H₈⁷⁺ as a regular octagon: a lower bound from the local energy, built term by term

An electron moves around these fixed nuclei, with positions (x, y, z) in bohr:
  1: charge 1 at (3.14, 0, 0)
  2: charge 1 at (2.22, 2.22, 0)
  3: charge 1 at (0, 3.14, 0)
  4: charge 1 at (−2.22, 2.22, 0)
  5: charge 1 at (−3.14, 0, 0)
  6: charge 1 at (−2.22, −2.22, 0)
  7: charge 1 at (0, −3.14, 0)
  8: charge 1 at (2.22, −2.22, 0)
E is the ground-state energy. In atomic units, without the constant repulsion between the nuclei, H = −∇²/2 + V, where V is the sum over the nuclei of −(charge)/(distance from the nucleus). Write Δ for ∇².
A variational calculation with many Gaussians gives E ≈ −2.5246 (computed). The task is to prove a lower bound without a basis set.

Terms that are alike share a coefficient, and are written as sums:
  Σ is over all the nuclei
  Σ_K is over the pairs (1, 2), (1, 8), (2, 3), (3, 4), (4, 5), (5, 6), (6, 7) and (7, 8), 2.4 apart
  Σ_L is over the pairs (1, 5), (2, 6), (3, 7) and (4, 8), 6.3 apart
Inside a sum, a is the electron's distance from the first nucleus and b from the second. So |∇a| = 1 and Δa = 2/a, and c = ∇a·∇b is the cosine of the angle between the directions to the two nuclei. Also r² = x² + y² + z².

The local energy of φ = exp(−S) is
  W = Hφ/φ = V + ΔS/2 − |∇S|²/2.
For any state ψ, integration by parts gives ⟨ψ|H − W|ψ⟩ = ∫|∇ψ − ψ∇φ/φ|²/2 ≥ 0, so E ≥ inf W (Barta's inequality). Here S must be finite inside the region. It may have cusps, but no kink across a surface, which would add a delta function to W. W is concave in the coefficients of S, so optimizing them is a convex problem with one constraint for each configuration, and only a few constraints are active. Adding a multiple of f to S changes W at the rate Δf/2 − ∇S·∇f. It can raise the best bound by at most its coefficient times the sum of these rates, weighted by the active constraints' Lagrange multipliers. Limits are for ε → 0⁺. Where W diverges, the constraint is that its leading coefficient is not negative, and the rates are those of that coefficient. The rates use the printed coefficients. Multipliers and optimized values are only computed. The multipliers add up to 1, apart from those where W diverges, and negligible ones are left out. “Proved” means that W ≥ the bound was verified for all configurations by interval arithmetic on boxes, with 1/r as a coordinate far away, and with each pole bounded through its coefficient. Proved bounds are rounded down, and the gaps and their percentages come from the bounds and E as printed.

Start with S = α Σ(a), a product of orbitals on all the nuclei. W's poles at the nuclei must not be negative, so α ≥ 1. But far away all the ∇a are parallel, so |∇S|² tends to at least 64, and the best bound is only −32. S needs each cusp only near its own nucleus.

Each new term comes from a scan of simple ones, with additive constants sized from the variational calculation. Every candidate in turn is added, with all the coefficients roughly optimized, and one is picked by how close its bound comes to the computed E, with a penalty for a long formula. The other candidates shown are sampled afterwards, favouring those that gain, but leaving out any that beat it or nearly tie. Pairs of the candidates shown are tried too, though some may be skipped. A pair is kept only if it looks clearly better than those tried that include the term picked and have no tiny coefficient. The search also tries dropping a term that it added earlier, or changing any additive constant in it. These tries are reported only when they are adopted.

Round 1. About 80 candidates are tried for a term βf, including these:
  f = x²y²/(2 + r²)³, Δf = 2x²/(2 + r²)³ + 2y²/(2 + r²)³ − 66x²y²/(2 + r²)⁴ + 48r²x²y²/(2 + r²)⁵.
  f = Σ(ln(0.5 + a)), Δf = Σ(2/(a(0.5 + a)) − 1/(0.5 + a)²).
  f = ln(Σ(exp(−0.8a))), for which, with m for the sum, ∇m = Σ((−0.8 exp(−0.8a))∇a), Δm = Σ((0.64 − 1.6/a) exp(−0.8a)) and Δf = Δm/m − |∇m|²/m².
  f = Σ_K((a − b)²/(a + b)²), Δf = Σ_K(4(a − b)/(a(a + b)²) − 4(a − b)/(b(a + b)²) + 4(1 − c)/(a + b)² − 4(a − b)²/(a(a + b)³) − 4(a − b)²/(b(a + b)³) + 12(1 + c)(a − b)²/(a + b)⁴).
  f = ln(5 + r²), Δf = 6/(5 + r²) − 4r²/(5 + r²)².
  f = Σ_L(ln(5 + (a − b)²)), Δf = Σ_L(4(a − b)/(a(5 + (a − b)²)) − 4(a − b)/(b(5 + (a − b)²)) + 4(1 − c)/(5 + (a − b)²) + 8(a − b)²(c − 1)/(5 + (a − b)²)²).
  f = Σ(1/(0.5 + a²)), Δf = Σ(8a²/(0.5 + a²)³ − 6/(0.5 + a²)²).
With all the coefficients optimized again:
  f | best β | bound
  x²y²/(2 + r²)³ | no gain (meaning under about 1% of what is left to gain)
  Σ(ln(0.5 + a)) | 1.3 | −3.02
  ln(Σ(exp(−0.8a))) | −1.8 | −2.59
  Σ_K((a − b)²/(a + b)²) | −0.57 | −3.14
  ln(5 + r²) | no gain
  Σ_L(ln(5 + (a − b)²)) | −1.8 | −8.31
  Σ(1/(0.5 + a²)) | no gain
Keep ln(Σ(exp(−0.8a))), so that S = α Σ(a) + β ln(Σ(exp(−0.8a))).
With β = −1.8 and α = 0.03, E ≥ −2.593 is proved, which leaves a gap of 0.068 to the computed E.
At the optimum, the active constraints are:
  (1) (0.7, 0.7, 0), 2.1 from nucleus 2: multiplier 0.65
  (2) (2.58, 2.58, 0), 0.51 from nucleus 2: multiplier 0.35

Round 2. About 70 candidates are tried for a term γf, including these:
  f = Σ_L(ab/(0.5 + a + b)), Δf = Σ_L(2a/(b(0.5 + a + b)) + 2b/(a(0.5 + a + b)) + 2c/(0.5 + a + b) − 2a(2 + c)/(0.5 + a + b)² − 2b(2 + c)/(0.5 + a + b)² + 4ab(1 + c)/(0.5 + a + b)³).
  f = Σ(1/(5 + a²)), Δf = Σ(8a²/(5 + a²)³ − 6/(5 + a²)²).
  f = z²/√(5 + r²), Δf = −7z²/((5 + r²)√(5 + r²)) + 3r²z²/((5 + r²)²√(5 + r²)) + 2/√(5 + r²).
  f = z²/√(2 + r²), Δf = −7z²/((2 + r²)√(2 + r²)) + 3r²z²/((2 + r²)²√(2 + r²)) + 2/√(2 + r²).
  f = Σ_L((a − b)²), Δf = Σ_L(12 − 4a/b − 4b/a − 4c).
  f = √(5 + r²), Δf = 3/√(5 + r²) − r²/((5 + r²)√(5 + r²)).
One more from the sample is left out, because its weighted sum of rates is unreliable.
With all the coefficients optimized again:
  f | rates at (1), (2) | weighted sum | best γ | bound
  Σ_L(ab/(0.5 + a + b)) | 0.13, −0.88 | −0.22 | −0.23 | −2.556
  Σ(1/(5 + a²)) | −0.019, 0.054 | 0.0066 | 0.47 | −2.589
  z²/√(5 + r²) | 0.41, 0.23 | 0.35 | 0.053 | −2.577
  z²/√(2 + r²) | 0.58, 0.26 | 0.47 | 0.033 | −2.580
  Σ_L((a − b)²) | 17.7, −29.5 | 1.2 | 0.0082 | −2.581
  √(5 + r²) | 0.69, −0.97 | 0.11 | 0.47 | −2.562
Keep Σ_L(ab/(0.5 + a + b)), so that S = α Σ(a) + β ln(Σ(exp(−0.8a))) + γ Σ_L(ab/(0.5 + a + b)).
With γ = −0.23, β = −2.13 and α = 0.062, E ≥ −2.557 is proved, which leaves a gap of 0.032.
At the optimum, the active constraints are:
  (1) (2.04, 0.84, 0.38), 1.4 from nuclei 1 and 2: multiplier 0.65
  (2) (2.9, 2.34, 0.01), 0.69 from nucleus 2: multiplier 0.35

Round 3. About 70 candidates are tried for a term δf, including these:
  f = Σ_L(ln(5 + (a − b)²)).
  f = Σ(a²/(5 + a)), Δf = Σ(6/(5 + a) − 6a/(5 + a)² + 2a²/(5 + a)³).
  f = 1/Σ(1/(1 + a)), for which, with m for the sum, ∇m = Σ((−1/(1 + a)²)∇a), Δm = Σ(2/(1 + a)³ − 2/(a(1 + a)²)) and Δf = 2|∇m|²/m³ − Δm/m².
  f = Σ_K(ab/(a + b)), Δf = Σ_K(2a/(b(a + b)) + 2b/(a(a + b)) + 2c/(a + b) − 2a(2 + c)/(a + b)² − 2b(2 + c)/(a + b)² + 4ab(1 + c)/(a + b)³).
  f = z²/√(5 + r²).
  f = Σ_K(1/(2 + ab)), Δf = Σ_K(−2a/(b(2 + ab)²) − 2b/(a(2 + ab)²) − 2c/(2 + ab)² + 2a²/(2 + ab)³ + 2b²/(2 + ab)³ + 4abc/(2 + ab)³).
With all the coefficients optimized again:
  f | rates at (1), (2) | weighted sum | best δ | bound
  Σ_L(ln(5 + (a − b)²)) | −0.0053, −0.80 | −0.28 | −0.0070 | −2.554
  Σ(a²/(5 + a)) | 2.15, −3.91 | 0.029 | no gain
  1/Σ(1/(1 + a)) | 0.019, −0.068 | −0.011 | −0.91 | −2.547
  Σ_K(ab/(a + b)) | 1.2, −2.7 | −0.17 | −0.083 | −2.544
  z²/√(5 + r²) | 0.22, 0.23 | 0.22 | 0.046 | −2.551
  Σ_K(1/(2 + ab)) | −0.035, 0.35 | 0.10 | 0.098 | −2.546
Keep Σ_K(ab/(a + b)), so that S = α Σ(a) + β ln(Σ(exp(−0.8a))) + γ Σ_L(ab/(0.5 + a + b)) + δ Σ_K(ab/(a + b)).
With δ = −0.08, γ = −0.25, β = −2.22 and α = 0.101, E ≥ −2.5443 is proved, which leaves a gap of 0.020.
At the optimum, the active constraints are:
  (1) (1.67, 0.69, 0.91), 1.9 from nuclei 1 and 2: multiplier 0.59
  (2) (1.9, 2.86, 0), 0.72 from nucleus 2: multiplier 0.41
  (3) (2.22 + ε, 2.22, 0), on nucleus 2: εW → α − 0.582β + 0.926γ + 2δ − 1 (to three digits), multiplier 0.087

Round 4. About 60 candidates are tried for a term ηf, including these:
  f = ln(Σ(a)), for which, with m for the sum, ∇m = Σ((1)∇a), Δm = Σ(2/a) and Δf = Δm/m − |∇m|²/m².
  f = Σ(a²/(5 + a)).
  f = ln(Σ(exp(−2a))), for which, with m for the sum, ∇m = Σ((−2 exp(−2a))∇a), Δm = Σ((4 − 4/a) exp(−2a)) and Δf = Δm/m − |∇m|²/m².
  f = z²/√(0.5 + r²), Δf = −7z²/((0.5 + r²)√(0.5 + r²)) + 3r²z²/((0.5 + r²)²√(0.5 + r²)) + 2/√(0.5 + r²).
  f = Σ_K((a − b)⁴), Δf = Σ_K(8(a − b)³/a − 8(a − b)³/b + 24(1 − c)(a − b)²).
Two more from the sample are left out, because their weighted sums of rates are unreliable.
With all the coefficients optimized again:
  f | rates at (1), (2), (3) | weighted sum | best η | bound
  ln(Σ(a)) | 0.0455, −0.0815, 0.0317 | −0.0038 | −0.61 | −2.5416
  Σ(a²/(5 + a)) | 1.4, −1.8, 0 | 0.088 | 0.076 | −2.5417
  ln(Σ(exp(−2a))) | 0.79, −0.49, −2.0 | 0.091 | 0.0033 | −2.5434
  z²/√(0.5 + r²) | −0.25, 0.29, 0 | −0.029 | no gain
  Σ_K((a − b)⁴) | 22, −65, −110 | −23 | −0.00039 | −2.5403
Keep Σ_K((a − b)⁴), so that S = α Σ(a) + β ln(Σ(exp(−0.8a))) + γ Σ_L(ab/(0.5 + a + b)) + δ Σ_K(ab/(a + b)) + η Σ_K((a − b)⁴).
With η = −0.0004, δ = −0.11, γ = −0.3, β = −2.283 and α = 0.1264, E ≥ −2.5407 is proved, which leaves a gap of 0.016.
At the optimum, the active constraints are:
  (1) (0.94, 2.26, 0.83), 1.5 from nuclei 2 and 3: multiplier 0.81
  (2) (2.5, 2.5, 0.47), 0.61 from nucleus 2: multiplier 0.19
  (3) (2.22 + ε, 2.22, 0), on nucleus 2: εW → α − 0.582β + 0.926γ + 2δ − 111η − 1 (to three digits), multiplier 0.12

Round 5. About 60 candidates are tried for a term ζf, including these:
  f = Σ(ln(2 + a²)), Δf = Σ(6/(2 + a²) − 4a²/(2 + a²)²).
  f = Σ_L(ln(a² + b²)), Δf = Σ_L(12/(a² + b²) − 4a²/(a² + b²)² − 4b²/(a² + b²)² − 8abc/(a² + b²)²).
  f = √(2 + r²), Δf = 3/√(2 + r²) − r²/((2 + r²)√(2 + r²)).
  f = ln(5 + r²).
With all the coefficients optimized again:
  f | rates at (1), (2), (3) | weighted sum | best ζ | bound
  Σ(ln(2 + a²)) | 0.28, −1.5, 0 | −0.058 | −0.068 | −2.5370
  Σ_L(ln(a² + b²)) | 0.177, −1.13, 0 | −0.071 | −0.098 | −2.5354
  √(2 + r²) | 0.13, −0.80, 0 | −0.047 | −0.070 | −2.5375
  ln(5 + r²) | 0.034, −0.38, 0 | −0.045 | −0.12 | −2.5362
Keep Σ_L(ln(a² + b²)), so that S = α Σ(a) + β ln(Σ(exp(−0.8a))) + γ Σ_L(ab/(0.5 + a + b)) + δ Σ_K(ab/(a + b)) + η Σ_K((a − b)⁴) + ζ Σ_L(ln(a² + b²)).
With ζ = −0.1, η = −0.0006, δ = −0.136, γ = −0.4, β = −2.4014 and α = 0.1797, E ≥ −2.5356 is proved, which leaves a gap of 0.011.
At the optimum, the active constraints are:
  (1) (0.86, 2.07, 0.34), 1.4 from nuclei 2 and 3: multiplier 0.58
  (2) (2.56, 2.56, 0.83), 0.96 from nucleus 2: multiplier 0.37
  (3) (0, 0, 1.4), 3.4 from nuclei 1, 2, 3, 4, 5, 6, 7 and 8: multiplier 0.05
  (4) (2.22 + ε, 2.22, 0), on nucleus 2: εW → α − 0.582β + 0.926γ + 2δ − 111η − 1 (to three digits), multiplier 0.16

Round 6. About 35 candidates are tried for a term κf, including these:
  f = Σ_L(ln(0.5 + ab)), Δf = Σ_L(2a/(b(0.5 + ab)) + 2b/(a(0.5 + ab)) + 2c/(0.5 + ab) − a²/(0.5 + ab)² − b²/(0.5 + ab)² − 2abc/(0.5 + ab)²).
  f = Σ_K(ln(0.5 + ab)), Δf = Σ_K(2a/(b(0.5 + ab)) + 2b/(a(0.5 + ab)) + 2c/(0.5 + ab) − a²/(0.5 + ab)² − b²/(0.5 + ab)² − 2abc/(0.5 + ab)²).
  f = Σ(1/(0.5 + a²)).
  f = z²/(5 + r²)², Δf = 2/(5 + r²)² − 28z²/(5 + r²)³ + 24r²z²/(5 + r²)⁴.
  f = Σ(1/(5 + a²)).
With all the coefficients optimized again:
  f | rates at (1), (2), (3), (4) | weighted sum | best κ | bound
  Σ_L(ln(0.5 + ab)) | 0.57, −1.9, −0.33, 13 | 1.7 | 0.0095 | −2.5327
  Σ_K(ln(0.5 + ab)) | 1.2, −3.5, −0.63, 9.6 | 0.91 | 0.0086 | −2.5326
  Σ(1/(0.5 + a²)) | 0.20, 1.3, 0.15, 0 | 0.60 | 0.0066 | −2.5323
  z²/(5 + r²)² | 0.0067, −0.00063, −0.059, 0 | 0.00070 | no gain
  Σ(1/(5 + a²)) | −0.067, 0.093, 0.052, 0 | −0.0019 | −0.67 | −2.5346
Keep Σ(1/(0.5 + a²)), so that S = α Σ(a) + β ln(Σ(exp(−0.8a))) + γ Σ_L(ab/(0.5 + a + b)) + δ Σ_K(ab/(a + b)) + η Σ_K((a − b)⁴) + ζ Σ_L(ln(a² + b²)) + κ Σ(1/(0.5 + a²)).
With κ = 0.007, ζ = −0.1, η = −0.0006, δ = −0.128, γ = −0.4, β = −2.388 and α = 0.1775, E ≥ −2.5325 is proved, which leaves a gap of 0.0079.

In all, S = 0.1775 Σ(a) − 2.388 ln(Σ(exp(−0.8a))) − 0.4 Σ_L(ab/(0.5 + a + b)) − 0.128 Σ_K(ab/(a + b)) − 0.0006 Σ_K((a − b)⁴) − 0.1 Σ_L(ln(a² + b²)) + 0.007 Σ(1/(0.5 + a²))
gives E ≥ −2.5325. The gap is 0.31% of the binding energy, −E.